Three proposed lower bounds for one electron and charges 1/2 and 1/4 at R = 8.4

In atomic units and in the continuum, h = −∇²/2 − 1/(2r₁) − 1/(4r₂), with the centres fixed 8.4 apart. E is its lowest level.
Test these claims.
(a) The first atom has at least −1/8, and by Newton's theorem its cloud feels at most (1/4)/8.4 from the other centre, so E ≥ −1/8 − (1/4)/8.4.
(b) By Teller's theorem the total energy, with the repulsion (1/8)/8.4, is at least that of the separated parts, so E ≥ −1/8 − (1/8)/8.4.
(c) Give the centres 3/5 and 2/5 of the kinetic energy: E ≥ −(1/8)/(3/5) − (1/32)/(2/5).

Final and intermediate bounds are rounded outwards (lower ones down, upper ones up), with their coefficients and those of P rounded in the safe direction. Gaps come from the printed bounds.

1. A bound that holds. Put ξ = (r₁ + r₂)/8.4, η = (r₂ − r₁)/8.4, x = (1 − η)/2 and ψ = (ξ + c)^σ·e^(βη − pξ)P(x), with σ = 6.3/(2p) − 1. Then hψ/ψ + 2p²/8.4² = (GP/P − f)/(2r₁r₂), where y = 1/(ξ + c),
f = σ[2pc + σ + 1 − 2(p(c² − 1) + cσ)y + (σ − 1)(c² − 1)y²] and GP = x(1 − x)(4(p² − β²)P + 4βP′ − P″) + (1 − 2x)((2β − 2.1)P − P′).
By Barta's inequality, P > 0 and GP ≥ P·max f prove that h is at least −2p²/R², with R the distance between the centres. P comes from the power series, and a polynomial is nonnegative on [0, 1] if its coefficients' running sums are.
At p = 2.37, σ = 6.3/4.74 − 1 ≈ 0.32911, and c = 0.9 gives f ≤ 1.842 + 0.102y + 0.042y² ≤ 1.908 for 0 < y ≤ 1/1.9.
With β = 1.6, P = 1 − 0.81x + 0.97x² + 0.25x³ + 0.92x⁴ + 1.08x⁵ has GP − 1.908P = 0.002 − 0.00192x + 0.036284x² + 0.093128x³ + 0.054768x⁴ + 48.703852x⁵ − 34.979584x⁶ − 13.205808x⁷, with running sums 0.002, 0.00008, 0.036364, 0.129492, 0.18426, 48.888112, 13.908528, 0.70272.
So E ≥ −2·2.37²/8.4² ≥ −0.15921.

2. A trial state. Take e^(−2.2ξ)Y with Y = 1 + 1.6η + 2η² + 1.6η³ + 0.6η⁴. The volume element is (ξ² − η²)dξ dη. So for charges Z₁ and Z₂ and a decay rate w in ξ, ⟨h⟩ = 2⟨w²(ξ² − 1) + (1 − η²)Y′²/Y² − R(Z₁ + Z₂)ξ − R(Z₁ − Z₂)η⟩/(R²⟨ξ² − η²⟩), with separate averages over ξ and η. The weight e^(−4.4ξ) on ξ > 1 gives ⟨ξ⟩ = 27/22 and ⟨ξ²⟩ = 377/242. Also
Y² = 1 + 3.2η + 6.56η² + 9.6η³ + 10.32η⁴ + 8.32η⁵ + 4.96η⁶ + 1.92η⁷ + 0.36η⁸ and (1 − η²)Y′² = 2.56 + 12.8η + 28.8η² + 33.28η³ + 10.88η⁴ − 23.04η⁵ − 36.48η⁶ − 23.04η⁷ − 5.76η⁸.
The weight Y² has mean 15748/2625 on |η| < 1, and gives ⟨η⟩ = 2880/3937, ⟨η²⟩ ≈ 0.617321 and ⟨(1 − η²)Y′²/Y²⟩ = 5568/3937. So
⟨h⟩ ≈ 2(2.2²·0.55785 + 1.41427 − 6.3·1.22727 − 2.1·0.731521)/(8.4²(1.55785 − 0.617321)), and ⟨h⟩ ≤ −0.15531.

3. The claims.
(a) comes to −0.15477 (rounded down), and is false: the trial state lies at least 0.00054 below it. Newton's theorem needs a spherical cloud, and the electron can move towards the other centre.
(b) comes to −0.13989 (rounded down), and is false: the trial state lies at least 0.01542 below it. Teller's theorem is about the Thomas–Fermi functional, not the Schrödinger equation.
(c) comes to −0.28646 (rounded down), and is sound. The best share for the first is 2/3, which gives −9/32.

Result: −0.15921 ≤ E ≤ −0.15531. Relative to the trial state's total binding, 0.15531, the gaps are 2.5% (local energy) and 84.4% (claim (c)).